Diffusion coefficient of an exclusion process with neighbour-dependent hopping

Each site of an infinite chain is empty (0) or holds a particle (1). Strings of adjacent sites change at these rates:
0100 ⇌ 0010: 1 both ways
0101 ⇌ 0011: 4 both ways
1100 ⇌ 1010: 4 both ways
In equilibrium the sites are independent, and 0, 1 have probabilities 1/4, 3/4. Particles are conserved, so there is no gap: if nothing else is conserved, hydrodynamics predicts that a wave of small wave number k relaxes at the rate Dk². Bound the Green–Kubo coefficient D.

Bounds are rounded outwards (lower ones down, upper ones up). Percentages come from the printed bounds, and the one after “at least” is rounded down.

The density is 3/4, and the particle number's variance per site is χ = 3/16. By the Varadhan–Spohn formula, Dχ is the infimum of ΣPc(d + δG)². The sum is over the forward moves, of probability P, rate c and particle displacement d, and δG is the change in any weighted count G of local patterns. G = 0 gives Dχ ≤ (3/256) + (9/256)(4) + (9/256)(4) = 75/256, so D ≤ 25/16.

Upper bounds. Let N count a pattern, with * for any site. Scaling one count optimally removes b²/A, where b = ΣPc·d·δG and A = ΣPc·δG². For G = N(1*11) − N(11*1), the flux Pc, in units of 1/65536, splits by (d, δG) as (1, −1): 7560, (1, 0): 10371, (1, 1): 1026, (1, 2): 243. The distinct gains from a pattern of up to 4 sites that contains no 0, alone or less its mirror image:
G | b | A | D ≤
N(1*11) | −189/4096 | 405/4096 | 1.448
N(1*11) − N(11*1) | −189/2048 | 0.14584 | 1.252

Lower bounds. Take other reversible rates a, of either sign, on the same moves, such that forward minus backward rates in a window equal h(window less its last site) − h(window less its first). Then ΣPa·δG = 0 for every G, and Cauchy–Schwarz gives Dχ ≥ (ΣPad)²/Σ(Pa²/c).
With each rule padded to 4 sites, take a = 2 for 0100→0010, 1 for 0101→0011, 1 for 1100→1010. Then h = 2[*1*] − [*11] + [1*1] − [11*], where brackets test a pattern. So Dχ ≥ (3/32)²/(33/512), and D ≥ 8/11.
With each rule padded to 6 sites, take a = −1 for 001000→000100, 2 for 001001→000101, 2 for 101000→100100, 5 for 101001→100101, 1 for 001010→000110, 1 for 001011→000111, 4 for 101010→100110, 4 for 101011→100111, 1 for 011000→010100, 4 for 011001→010101, 1 for 111000→110100, 4 for 111001→110101. Then h = −[**1**] + 3[**1*1] + 2[**11*] − 3[**111] − 3[*1**1] + [*1*1*] + 3[*1*11] + 2[*11**] − 3[*111*] − 3[1**1*] + 3[1*1**] + 3[11*1*] − 3[111**]. So Dχ ≥ (69/256)²/(51/128), and D ≥ 529/544.

Optimizing over all patterns, or all such rates, within a window:
sites | independent choices of a | D ≥ | D ≤ | seconds
2 | – | – | 1.563 | <0.01
3 | – | – | 1.563 | <0.01
4 | 1 | 0.7272 | 1.252 | <0.01
5 | – | – | 1.251 | 0.01
6 | 2 | 0.97247 | 1.231 | 0.04
7 | – | – | 1.228 | 0.1
8 | 5 | 1.173 | 1.224 | 0.8
10 | 14 | 1.202 | – | 1

So 1.202 ≤ D ≤ 1.224, a width of 1.8% of the upper bound. The uncorrelated estimate G = 0 is too high by at least 27%. With the same rates at other densities (a on 8 sites, G on 7):
density | bound from G = 0 | D ≥ | D ≤
1/4 | 2.063 | 1.640 | 1.710
1/2 | 2.250 | 1.488 | 1.647
9/10 | 0.7300 | 0.6469 | 0.6521
27/28 | 0.2768 | 0.2649 | 0.2653